Certified bond orders and charges of 2,2′-bithiophene in the Pariser–Parr–Pople model

The molecule is C₈H₆S₂, with the SMILES c1csc(-c2cccs2)c1. Its 10 heavy atoms, numbered in that order, have one π orbital each, and the 11 bonds are 1–2–…–9, 1–10, 4–10 and 5–9. The Hamiltonian is H = −t Σ hᵢⱼ + Σ εᵢnᵢ + U Σ nᵢ↑nᵢ↓ + Σ Vᵢⱼ(nᵢ − zᵢ)(nⱼ − zⱼ), where hᵢⱼ = Σσ (c†ᵢσ cⱼσ + h.c.) hops along a bond. Here t = 2.4 eV and U = 11.26 eV. The site energy εᵢ is −8 eV on sulfurs 3 and 9, and 0 elsewhere. The core charge zᵢ is 2 on atoms 3 and 9, and 1 elsewhere. The geometry is idealized as flat, with bonds of 1.4 Å, regular rings and radial bonds from the rings; 3–4–5–6 is trans. The last sum has each pair of atoms once. At r Å apart, Vᵢⱼ is Ohno's form U/√(1 + (Ur/14.4)²) rounded to 0.01 eV, which at the shortest distances gives 7.59 eV at 1.40 Å, 5.54 eV at 2.265 Å and 5.14 eV at 2.49 Å.

Consider the lowest state of this finite lattice model with 12 π electrons and total spin S = Sᶻ = 0, or the equal mixture if there are several. We bound its expectation values of 12 local operators X, such as h₁,₁₀, n₃, n₆↑n₆↓ and S₁·S₁₀. A bond's order is ⟨hᵢⱼ⟩/2.

Bounds are rounded outwards (lower ones down, upper ones up, after a tiny safety margin that can shift even round values). Ratios and percentages come from the printed numbers.

The Hückel levels are −9.562, −9.221, −3.732, −3.284, −2.400, −0.800, 1.590, 3.076, 3.703 and 4.630 eV, so 12 free electrons close a shell below a gap of 2.390 eV. Atom by atom, the frontier orbitals are (0.19, 0.45, −0.04, −0.32, 0.32, 0.39, −0.19, −0.45, 0.04, −0.39) at −0.800 eV and (0.09, −0.44, 0.20, −0.34, −0.34, 0.38, 0.09, −0.44, 0.20, 0.38) at 1.590 eV. A Lanczos vector of spin 0 over 44,100 determinants shows that the lowest singlet has ⟨H⟩ ≤ −34.5509 eV, against −33.4706 eV for the best determinant found, a correlation energy of 1.0803 eV. So that singlet's ⟨X⟩ lies between the least and greatest values over all moments that obey its ceiling on ⟨H⟩, make ⟨A†B⟩ a positive semidefinite matrix, and have ⟨A†Z⟩ = 0 for Z = Σnᵢ − 12 and the total Sᶻ and S⁺. They are also invariant under spin rotations and the symmetry (1↔7, 2↔8, 3↔9, 4↔5, 6↔10). A and B run over 1, cᵢσ, nᵢ, nᵢ↑nᵢ↓, cᵢ↑cᵢ↓ and the spins Sᵢ and the families below, together with adjoints, spin-rotated images and i ↔ j.

level | added | moments | ⟨H⟩ ≥ | room under the ceiling | room/correlation energy | seconds for all X
1 | nᵢ↓cᵢ↑ on the 10 atoms | 250 | −38.3341 | 3.7832 | 350% | 4.4
2 | c†ᵢσ cⱼσ′ and cᵢσ cⱼσ′ on the 11 bonds | 585 | −35.4908 | 0.9399 | 87% | 19
3 | Sᶻᵢcⱼ↑ + S⁻ᵢcⱼ↓ on the 11 bonds; nᵢcⱼ↑ on the 11 bonds; c†ⱼ↓cᵢ↑cᵢ↓ on the 11 bonds | 1880 | −34.8485 | 0.2976 | 28% | 250
4 | stationarity conditions, ⟨[H, A†B]⟩ = 0, true of any eigenstate, for A and B of the form cᵢ↑ or nᵢ↓cᵢ↑ | 1960 | −34.8484 | 0.2975 | 28% | 280

Each end of each interval on ⟨X⟩ has its own verified certificate.

X | free electrons | level 1 | level 2 | level 3 | level 4 | symmetry-averaged trial state
h₁₂ | 1.604 | [0.21, 1.90] | [0.77, 1.61] | [0.996, 1.474] | [1.005, 1.461] | 1.251
h₁,₁₀ | 1.116 | [0.27, 1.94] | [0.84, 1.70] | [1.057, 1.544] | [1.059, 1.540] | 1.329
h₂₃ | 0.662 | [0.21, 1.82] | [0.73, 1.52] | [0.928, 1.365] | [0.936, 1.347] | 1.171
h₃₄ | 0.620 | [0.11, 1.81] | [0.70, 1.49] | [0.895, 1.349] | [0.904, 1.331] | 1.148
h₄₅ | 0.896 | [−0.79, 1.81] | [0.00, 1.34] | [0.238, 0.990] | [0.238, 0.987] | 0.551
h₁,₁₀ − h₄₅ | 0.220 | [−0.94, 2.31] | [−0.15, 1.41] | [0.243, 1.143] | [0.247, 1.141] | 0.778
n₃ | 1.853 | [0.71, 1.86] | [1.00, 1.62] | [1.140, 1.492] | [1.228, 1.415] | 1.316
n₆ | 1.082 | [0.48, 1.68] | [0.76, 1.40] | [0.908, 1.262] | [1.003, 1.173] | 1.083
n₃↑n₃↓ | 0.858 | [0.02, 0.87] | [0.16, 0.65] | [0.263, 0.537] | [0.307, 0.489] | 0.401
n₆↑n₆↓ | 0.292 | [−0.01, 0.72] | [0.05, 0.47] | [0.138, 0.366] | [0.170, 0.323] | 0.250
S₁·S₁₀ | −0.117 | [−0.67, 0.67] | [−0.46, −0.03] | [−0.344, −0.133] | [−0.343, −0.133] | −0.227
S₄·S₅ | −0.075 | [−0.67, 0.67] | [−0.37, 0.18] | [−0.184, 0.048] | [−0.182, 0.048] | −0.038

Level 3 proves that bond 1–10 has a higher order than 4–5 and that the interaction lowers ⟨S₁·S₁₀⟩. Level 4 proves that atom 6 has a negative π charge. No level proves that the interaction lowers ⟨n₆↑n₆↓⟩, as in the trial state. Subtracting level 4's intervals of h₁,₁₀ and h₄₅ would give [0.072, 1.302], 1.38 times as wide as bounding the difference itself. Stationarity narrows the intervals by 0.4% for h₄₅ up to 52% for n₆.

A worse trial state raises the ceiling. At level 3 the interval for h₄₅ then grows like this:

ceiling raised by | room | interval | width/√room
0 | 0.2976 | [0.238, 0.990] | 1.4
0.3 | 0.5976 | [0.075, 1.137] | 1.4
0.9 | 1.1976 | [−0.160, 1.334] | 1.4
4 | 4.2976 | [−0.869, 1.823] | 1.3

From the first row to the third, the width goes as the room to the power 0.49, near the ½ expected if the least energy at fixed ⟨X⟩ is quadratic in ⟨X⟩.